Glauber dynamics of the three-state Potts model on the two-leg ladder

Every site of the two-leg ladder (each site has 2 leg bonds and 1 rung bond) has a colour a, b or c. A configuration's weight has a factor 2/5 per leg bond with equal colours, 4 per rung bond with equal colours and 2 per a. At rate 1 each site is redrawn given the rest. Bound the generator's least nonzero decay rate Δ, for all large periodic systems whose length is a multiple of 6 cells.

All bounds and ranges are rounded outwards (lower limits down, upper ones up). The percentage width comes from the printed bounds.

Dobrushin's bound. A one-site difference between two coupled copies heals at rate 1. It spreads to a neighbour no faster than its influence, the total variation by which it changes that neighbour's law. So Δ ≥ 1 − Σ influence. Throughout, outside neighbours are treated as independent, even if shared or adjacent, which only adds cases. A site's law, as one neighbour (the partner) changes, with one row for each value of its odds, up to symmetry:
other neighbours | odds a:b:c without the partner | odds if the partner is a, b, c | influence (decimals rounded up)
leg bond:
leg a, rung a | 16:5:5 | 32:25:25, 16:2:5, 16:5:2 | 288/943
leg a, rung b | 4:20:5 | 8:100:25, 4:8:5, 2:10:1 | 66/221
leg b, rung a | 40:2:5 | 16:2:5, 200:4:25, 20:1:1 | 54/253
leg b, rung c | 5:1:10 | 2:1:10, 25:2:50, 5:1:4 | 24/65
leg b, rung b | 10:8:5 | 4:8:5, 50:16:25, 5:4:1 | 486/1547
rung bond:
leg aa | 8:25:25 | 32:25:25, 8:100:25, 8:25:100 | 75/133
leg ab | 4:2:5 | 16:2:5, 4:8:5, 2:1:10 | 165/299
leg bc | 5:1:1 | 20:1:1, 5:4:1, 5:1:4 | 9/22
leg bb | 50:4:25 | 200:4:25, 50:16:25, 25:2:50 | 0.5487
Here 1 − (2·24/65 + 1·75/133) is about −0.30, so it fails.

Pairs. Minus the generator is a sum H of projectors hₓ = 1 − (conditional average over site x), which commute unless adjacent, so H² ≥ H + Σ{h,h′} over bonds. Also {h,h′} ≥ −c(h + h′), with c the two sites' maximal correlation given the rest. The largest distinct values:
bond | their odds without each other | joint weights | c²
leg | 16:5:5, 16:5:5 | [[512,400,400], [400,50,125], [400,125,50]] | 0.09327
leg | 10:8:5, 10:8:5 | [[100,200,125], [200,64,100], [125,100,25]] | 0.09419
leg | 10:8:5, 5:10:1 | [[20,100,10], [40,32,8], [25,50,2]] | 0.1083
leg | 5:1:10, 5:1:10 | [[50,25,250], [25,2,50], [250,50,200]] | 0.1298
rung | 8:25:25, 8:25:25 | [[256,200,200], [200,2500,625], [200,625,2500]] | 5625/17689
rung | 4:2:5, 4:2:5 | [[32,4,10], [4,8,5], [10,5,50]] | 0.299
rung | 4:2:5, 50:4:25 | [[400,8,50], [50,16,25], [125,10,250]] | 0.298
rung | 50:4:25, 50:4:25 | [[5000,100,625], [100,32,50], [625,50,1250]] | 0.296
So c ≤ 0.3603 on leg bonds and 75/133 on rung bonds. Then 1 − (2·0.3603 + 1·75/133) is about −0.28, so it fails.

Clusters. A semidefinite program shares the products in H² among the bonds and the connected sets of k sites, so that each set's Σb{h,h′} + Σah is ≥ 0 for every boundary. Then Δ ≥ 1 − Σa, summed over the sets that contain a site.
k | shapes | boundary cases | Δ ≥ (each a constant) | Δ ≥ (each a depends on the neighbours) | unknowns in the latter | seconds
2 | 2 | 66 | fails (≈ −0.28) | fails (≈ −0.050) | 45 | 0.07
3 | 2 | 363 | fails (≈ −0.12) | 0.0201 | 167 | 7
Without the positive products of non-neighbours, k = 3 gives 0.00139.

Upper bound. Δ ≤ ⟨H²⟩/⟨H⟩ for any test function. Take Σεₓuₓ, with u = 1, 0, 0 on a, b, c and ε changing sign across leg bonds only. With dₓ = hₓuₓ, the ratio is 1 + 2Σ_bonds Re(ε*ε′)⟨dd′⟩/Σ_sites |ε|²⟨d²⟩. Each average lies between its extremes over all boundary conditions of a surrounding patch:
patch | ⟨d²⟩ | ⟨dd′⟩ leg | ⟨dd′⟩ rung | Δ ≤
6 sites (0.01 s) | 0.12 to 0.148 | 0.024 to 0.0361 | −0.0696 to −0.0516 | 0.328
10 sites (0.04 s) | 0.132 to 0.144 | 0.0258 to 0.0302 | −0.0669 to −0.0595 | 0.229
12 sites (0.2 s) | 0.133 to 0.143 | 0.0263 to 0.0286 | −0.0664 to −0.0611 | 0.205
Per cell, the last is 1 + (−4·0.0263 − 2·0.0611)/(2·0.143). So 0.0201 ≤ Δ ≤ 0.205, a width of 90% of the upper bound.